Whole electrons as constraints: BeO⁻ as its bond stretches, (7e, 7o)

The bond length is set to r = 1.37, 2.7, 3.4 and 4.4 Å. At each point H is the Coulomb Hamiltonian of 7 electrons in the 7 active orbitals of a ²B₁ CASSCF/STO-3G solution, with 3 inner orbitals (3 a₁) kept full. The orbitals are instead those of ²A₁ at 1.37 Å. This finite model is defined by its integrals in double precision, and its lower bounds say nothing about the continuum.

The active orbitals are rotated to diagonalize their Löwdin population on one side of the bond, A (Be), assigned to A if that exceeds ½, and made natural within each side. At 4.4 Å, A has orbitals 1, 2, 3 and 4 of these (C2v labels):
1 (a₁): Be 2sσ
2 (a₁): Be 2pσ
3 (b₂): Be 2pπ
4 (b₁): Be 2pπ
5 (b₂): O 2pπ
6 (a₁): O 2pσ
7 (b₁): O 2pπ

E(r) is H's lowest doublet eigenvalue, in millihartree (mEh) from −88.241 hartree, and the stretching energy is E(4.4 Å) − E(1.37 Å). Do the density-matrix lower bounds share out fractions of an electron, and what does it buy to forbid that?

Energy bounds are rounded outwards (lower ones down, upper ones up). The gaps and percentages that follow come from the printed numbers.

⟨H⟩ is linear in the one- and two-electron density matrices (the moments), so its minimum under conditions that every state obeys is a lower bound, here certified in interval arithmetic. The minimizing moments are called the optimum. With annihilators a, occupations n = a†a and their total N, ⟨B†B⟩ ≥ 0 for any linear combination B of monomials aa (D), a†a† (Q) or a†a (G). For aaa (T1) or a†aa (T2), the three-electron terms cancel in ⟨B†B + BB†⟩ ≥ 0. With S_z = S = 1/2, the sum rules are ⟨X(N↑ − 4)⟩ = ⟨X(N↓ − 3)⟩ = ⟨XS₊⟩ = 0 for X = 1 or a†a.

A count K, meaning a sum of occupations with integer coefficients, has integer eigenvalues, so ⟨(K − j)(K − j − 1)⟩ ≥ 0 for every whole j. This cut is linear in the moments. It says that if ⟨K⟩ has the fractional part f, then K's variance is at least f(1 − f), where G only asks for 0.

Full CI gives a numerically exact trial state Ψ, and a stretching energy of 270.731 mEh. Each lower bound below is followed by its gap to the trial energy, as a share of that. N_A counts the active electrons on A, and is listed by its mean and variance (rounded and uncertified). A ! marks a variance that no state could have.
r | E ≤ | N_A in Ψ | E ≥ by DQG | its N_A | E ≥ by DQG+T1+T2 | its N_A
1.37 Å | 0.229 | 2.818, 0.618 | −9.36 (3.5%) | 2.835, 0.577 | −0.885 (0.41%) | 2.822, 0.608
2.7 Å | 233.18 | 2.799, 0.189 | 193.4 (15%) | 2.736, 0.110 ! | 212.9 (7.5%) | 2.724, 0.088 !
3.4 Å | 264.10 | 2.951, 0.050 | 212.1 (19%) | 2.702, 0.014 ! | 221.2 (16%) | 2.706, 0.010 !
4.4 Å | 270.96 | 2.998, 0.002 | 208.1 (23%) | 2.687, 0.002 ! | 216.0 (20%) | 2.698, 0.000 !
So at 4.4 Å, DQG and DQG+T1+T2 share the charge between the sides as no state or mixture of states could.

At 4.4 Å, Ψ has the leading weights |2100211⟩ 0.923, |0102211⟩ 0.035, |0120211⟩ 0.035, |2010121⟩ 0.0045 (digits are occupations), and the mean occupations 1.86, 0.99, 0.08, 0.07, 2.00, 1.01, 1.00. The DQG optimum has 1.73, 0.26, 0.35, 0.35, 1.58, 1.15, 1.58. Another doublet lies within 1 mEh of Ψ, so a difference in occupations need not be an error. A search over coefficients 0 and ±1 now adds, at first one at a time, cuts that are violated by over 0.001 (n with no arrow counts both spins). Each line describes the optimum under the cuts above it, only the first few are shown, and a sum marked ≈ was taken before rounding. From DQG, each line's cut is the best of up to six tried, except an opening one for N_A.

From DQG, where E ≥ 208.1:
K = N_A = n₁ + n₂ + n₃ + n₄ has the mean 1.728 + 0.262 + 0.349 + 0.349 ≈ 2.687 and, from its terms' variances and covariances, the variance 0.463 + 0.283 + 0.306 + 0.306 + 2(−0.166 − 0.160 − 0.160 − 0.054 − 0.054 − 0.084) ≈ 0.002, below 0.687×0.313 = 0.215 (in Ψ, 2.998 and 0.002). Imposing ⟨(K − 2)(K − 3)⟩ ≥ 0 gives E ≥ 253.13, with 72% of the gap closed.
K = n₁↓ + n₂↑ + n₃↑ + n₄↑ + n₅↑ + n₆↑ + n₇↑ − n₁↑ − n₂↓ − n₃↓ − n₄↓ has the mean 2.469 and the variance 0.153, below 0.469×0.531 = 0.249 (in Ψ, 2.335 and 0.223). Imposing ⟨(K − 2)(K − 3)⟩ ≥ 0 gives E ≥ 253.47, with 72% of the gap closed so far.
K = n₁↓ + n₂↑ + n₆ − n₁↑ has the mean 1.257 and the variance 0.101, below 0.257×0.743 = 0.191 (in Ψ, 1.338 and 0.224). Imposing ⟨(K − 1)(K − 2)⟩ ≥ 0 gains next to nothing.
K = n₅ + n₆ + n₇ − n₁↑ has the mean 3.146 and the variance 0.087, below 0.146×0.854 = 0.125 (in Ψ, 3.073 and 0.068). Imposing ⟨(K − 3)(K − 4)⟩ ≥ 0 gives E ≥ 253.98, with 73% of the gap closed so far.

From DQG+T1+T2, where E ≥ 216.0:
K = N_A = n₁ + n₂ + n₃ + n₄ has the mean 2.698 and the variance 0.000, below 0.698×0.302 = 0.211 (in Ψ, 2.998 and 0.002). Imposing ⟨(K − 2)(K − 3)⟩ ≥ 0 gives E ≥ 263.49, with 86% of the gap closed.
K = n₁ + n₂↑ + n₃ + n₄ − n₅ − n₆↓ − n₇ has the mean −0.4274 and the variance 0.2352, below 0.5726×0.4274 = 0.2447 (in Ψ, −0.8329 and 0.1435). Imposing ⟨K(K + 1)⟩ ≥ 0 gains next to nothing.

At 2.7 Å, the orbitals are 1 [Be 2sσ, a₁], 2 [Be 2pσ, a₁], 3 [Be 2pπ, b₂], 4 [Be 2pπ, b₁], 5 [O 2pπ, b₂], 6 [O 2pσ, a₁] and 7 [O 2pπ, b₁], with the first 4 on A. Ψ has the leading weights |2100211⟩ 0.648, |2000221⟩ 0.192, |2010121⟩ 0.063, |0102211⟩ 0.026, and the mean occupations 1.84, 0.74, 0.14, 0.08, 1.93, 1.28, 1.00. The DQG optimum has 1.70, 0.48, 0.28, 0.28, 1.40, 1.46, 1.40. Another doublet lies within 1 mEh of Ψ, so a difference in occupations need not be an error.

From DQG, where E ≥ 193.4:
K = N_A = n₁ + n₂ + n₃ + n₄ has the mean 1.704 + 0.481 + 0.275 + 0.275 ≈ 2.736 and, from its terms' variances and covariances, the variance 0.477 + 0.321 + 0.299 + 0.299 + 2(−0.113 − 0.197 − 0.197 − 0.052 − 0.052 − 0.031) ≈ 0.110, below 0.736×0.264 = 0.194 (in Ψ, 2.799 and 0.189). Imposing ⟨(K − 2)(K − 3)⟩ ≥ 0 gives E ≥ 197.9, with 11% of the gap closed.
K = n₂↓ + n₅ + n₆↓ + n₇ has the mean 3.688 and the variance 0.161, below 0.688×0.312 = 0.215 (in Ψ, 3.887 and 0.112). Imposing ⟨(K − 3)(K − 4)⟩ ≥ 0 gives E ≥ 198.6, with 13% of the gap closed so far.
K = n₁ + n₂↑ + n₃ + n₄ has the mean 2.493 and the variance 0.222, below 0.493×0.507 = 0.250 (in Ψ, 2.333 and 0.238). Imposing ⟨(K − 2)(K − 3)⟩ ≥ 0 gives E ≥ 199.0, with 14% of the gap closed so far.
K = n₅ + n₆↓ + n₇ has the mean 3.386 and the variance 0.213, below 0.386×0.614 = 0.237 (in Ψ, 3.420 and 0.250). Imposing ⟨(K − 3)(K − 4)⟩ ≥ 0 gives E ≥ 199.5, with 15% of the gap closed so far.

From DQG+T1+T2, where E ≥ 212.9:
K = N_A = n₁ + n₂ + n₃ + n₄ has the mean 2.724 and the variance 0.088, below 0.724×0.276 = 0.200 (in Ψ, 2.799 and 0.189). Imposing ⟨(K − 2)(K − 3)⟩ ≥ 0 gives E ≥ 220.10, with 36% of the gap closed.
K = n₅ + n₆↓ + n₇ has the mean 3.370 and the variance 0.205, below 0.370×0.630 = 0.233 (in Ψ, 3.420 and 0.250). Imposing ⟨(K − 3)(K − 4)⟩ ≥ 0 gives E ≥ 220.87, with 39% of the gap closed so far.

The lower bounds after up to 56 such cuts each (at most 12 a round), with the share of each gap that the cut for N_A alone closes, and that all of them close (– if the search found none violated by over 0.001 at the start, or there was no gap):
r | DQG and cuts | N_A alone | all cuts | DQG+T1+T2 and cuts | N_A alone | all cuts
1.37 Å | −9.35 (3.5%) | – | 0.1% | −0.885 (0.41%) | – | –
2.7 Å | 199.7 (12%) | 11% (E ≥ 197.9) | 16% | 221.07 (4.5%) | 36% (E ≥ 220.10) | 40%
3.4 Å | 242.1 (8.1%) | 55% (E ≥ 240.8) | 58% | 255.10 (3.3%) | 78% (E ≥ 254.80) | 79%
4.4 Å | 254.22 (6.2%) | 72% (E ≥ 253.13) | 73% | 263.50 (2.8%) | 86% (E ≥ 263.49) | 86%

At 4.4 Å, DQG with cuts (19 s, the whole search included) is tighter than DQG+T1+T2 without (3.6 s). In this orbital space the stretching energy is at least 208.1 − 0.229 = 207.871 mEh by DQG, and at least 263.50 − 0.229 = 263.271 by DQG+T1+T2 and cuts.